Two-sided Dirac bounds for a quark with scalar confinement

In the continuum in three dimensions (ħ = c = 1, unit mass), the radial Dirac equations are G′ + κG/r = (1 + S + E − V)F and F′ − κF/r = (1 + S − E + V)G, with V = 0 and S = 0.4r. Bound the lowest level above −1 for κ = −1, κ = −2 and κ = 1. Errors are relative to E.

Bounds are rounded outwards (lower ones down, upper ones up). Errors come from the printed numbers.

Eliminating F shows that Q = ∫[(G′ + κG/r)²/(1 + S + E − V) + (1 + S − E + V)G²] dr vanishes on an eigenfunction. Its denominator is positive for E > −1, as V ≤ S. Completing the square with any guess y(r) for −F/G gives Q ≥ ∫(1 + y²)(L − E)G² dr, where L = V + ((1 + S)(1 − y²) + y′ − 2κy/r)/(1 + y²). So E ≥ inf L. Since Q falls as E rises, any G with Q < 0 at a trial energy puts a level below it (Talman's minimax). Averages are taken in G². From a simple start, and with coefficients from convex optimization, each step adds the term that does best and can be rounded and proved in interval arithmetic, with near ties going to the shorter formula. A few of the others, picked by rank, are compared with it, using unrounded and uncertified optima. The tables give L at a few radii, the lower bound's error, and the time to round and prove it. Errors are measured from the middle of a validated node count's interval.

Take κ = −1.
1. With y = 0.3, L = V + (0.91(1 + S) + 0.6/r)/1.09 ≥ 1.69, tightest at r ≈ 1.3.
2. Adding r e^(−0.2r) removes 97% of the error. That gain would be 99.7% as large with e^(−0.5r) and 43% with r/(0.04 + r²). With y = 0.013 + 0.2368r e^(−0.2r), y′ + 2y/r = 0.026/r + 0.04736(15 − r)e^(−0.2r) and L ≥ 1.8287, tightest at r ≈ 0.61 and 1.8.
3. Adding r e^(−2r) removes 27% of the error. That gain would be 89% as large with r/(5 + r) and 9.4% with 1/(0.5 + r). The constant drops out. With y = 0.2455r e^(−0.2r) + 0.04r e^(−2r), y′ + 2y/r = 0.0491(15 − r)e^(−0.2r) + 0.04(3 − 2r)e^(−2r) and L ≥ 1.8297, tightest at r ≈ 1.8.
4. Adding r/(5 + r) removes 38% of the error. That gain would be 61% as large with r/√(25 + r²) and under 1% with e^(−r). With y = 0.18r e^(−0.2r) + 0.05r e^(−2r) + 0.3186r/(5 + r), y′ + 2y/r = 0.036(15 − r)e^(−0.2r) + 0.05(3 − 2r)e^(−2r) + 0.3186(15 + 2r)/(5 + r)² and L ≥ 1.8307, tightest at r ≈ 0.83 and 2.1.
A node count gives 1.832346 < E < 1.832347.
step | L(0.3) | L(0.8) | L(1.4) | L(2.1) | L(3) | error | time
1 | 2.77 | 1.79 | 1.70 | 1.80 | 2.02 | 7.8% | 20 ms
2 | 1.8434 | 1.8297 | 1.8299 | 1.8302 | 1.8614 | 0.20% | 0.1 s
3 | 1.8354 | 1.8303 | 1.8304 | 1.8311 | 1.8589 | 0.14% | 0.1 s
4 | 1.8435 | 1.8308 | 1.8320 | 1.8308 | 1.8412 | 0.090% | 0.2 s
G = r e^(−0.99r) has ⟨V + S⟩ = 20/33 ≈ 0.60606 and ⟨0.99²/(2.89 + S − V)⟩ ≈ 0.28294, whose sum is below 0.89, so E ≤ 1.89 (3.1%). G = r e^(−2.75√(r² + 16)) has ⟨V + S⟩ ≈ 0.5722306 and ⟨(2.75r/√(16 + r²))²/(2.83245 + S − V)⟩ ≈ 0.2602104, whose sum is below 0.83245, so E ≤ 1.83245 (0.0056%). The Schrödinger equation gives about 2.007, rest mass included, which these bounds exclude even without the node count.

Take κ = −2.
1. With y = 0.3, L = V + (0.91(1 + S) + 1.2/r)/1.09 ≥ 2.047, tightest at r ≈ 1.8.
2. Adding 1/(5 + r) removes 97% of the error. That gain would be 98% as large with r/(25 + r²). With y = 0.982 − 4.782/(5 + r), y′ + 4y/r = 3.928/r − 4.782(20 + 3r)/(r(5 + r)²) and L ≥ 2.1426, tightest at r ≈ 1.7.
3. Adding r/(2 + r) removes 95% of the error. That gain would be 99% as large with r/(4 + r²). With y = 0.84 − 4.189/(5 + r) + 0.113r/(2 + r), y′ + 4y/r = 3.36/r − 4.189(20 + 3r)/(r(5 + r)²) + 0.226(5 + 2r)/(2 + r)² and L ≥ 2.14519, tightest at r ≈ 2.4.
A node count gives 2.1453188 < E < 2.1453189.
step | L(0.7) | L(1.3) | L(2) | L(2.7) | L(4) | error | time
1 | 2.641 | 2.116 | 2.053 | 2.144 | 2.446 | 4.6% | 10 ms
2 | 2.1739 | 2.1443 | 2.1431 | 2.1449 | 2.1458 | 0.13% | 0.1 s
3 | 2.14597 | 2.14523 | 2.14524 | 2.14524 | 2.14707 | 0.0060% | 0.2 s
G = r² e^(−1.2r) has ⟨V + S⟩ = 5/6 ≈ 0.83333 and ⟨1.2²/(3.194 + S − V)⟩ ≈ 0.36046, whose sum is below 1.194, so E ≤ 2.194 (2.3%). G = r² e^(−3.74√(r² + 36)) has ⟨V + S⟩ ≈ 0.79001324 and ⟨(3.74r/√(36 + r²))²/(3.14536 + S − V)⟩ ≈ 0.35534419, whose sum is below 1.14536, so E ≤ 2.14536 (0.0019%).

Take κ = 1.
1. With y = −0.96/r + 0.4, y′ − 2y/r = 2.88/r² − 0.8/r and L ≥ 2.093, tightest at r ≈ 1.9.
2. Adding r/(25 + r²) removes 95% of the error. That gain would be 99% as large with r/(5 + r). With y = −0.94/r + 0.125 + 3.615r/(25 + r²), y′ − 2y/r = 2.82/r² − 0.25/r − 3.615(25 + 3r²)/(25 + r²)² and L ≥ 2.1828, tightest at r ≈ 1.1 and 2.4.
3. Adding r/(5 + r) removes 72% of the error. That gain would be 68% as large with e^(−0.2r). With y = −0.9415/r + 0.118 + 0.7r/(25 + r²) + 0.7398r/(5 + r), y′ − 2y/r = 2.8245/r² − 0.236/r − 0.7(25 + 3r²)/(25 + r²)² − 0.7398(5 + 2r)/(5 + r)² and L ≥ 2.1862, tightest at r ≈ 1.4 and 2.8.
A node count gives 2.187525 < E < 2.187526.
step | L(0.5) | L(1.2) | L(1.9) | L(2.7) | L(4) | error | time
1 | 2.522 | 2.221 | 2.094 | 2.170 | 2.451 | 4.3% | 0.1 s
2 | 2.1997 | 2.1834 | 2.1850 | 2.1850 | 2.2699 | 0.22% | 0.2 s
3 | 2.2027 | 2.1868 | 2.1868 | 2.1863 | 2.1934 | 0.061% | 0.5 s
G = r² e^(−1.2r) has ⟨V + S⟩ = 5/6 ≈ 0.83333 and ⟨(3/r − 1.2)²/(3.239 + S − V)⟩ ≈ 0.40457, whose sum is below 1.239, so E ≤ 2.239 (2.4%). G = r² e^(−3.6√(r² + 36)) has ⟨V + S⟩ ≈ 0.8063350 and ⟨(3/r − 3.6r/√(36 + r²))²/(3.18763 + S − V)⟩ ≈ 0.3812863, whose sum is below 1.18763, so E ≤ 2.18763 (0.0048%).

Without the node counts, the best bounds above put E(−2) − E(−1) between 0.3127 and 0.3147, and E(1) − E(−2) between 0.0408 and 0.0425, which fixes the sign of this spin–orbit splitting.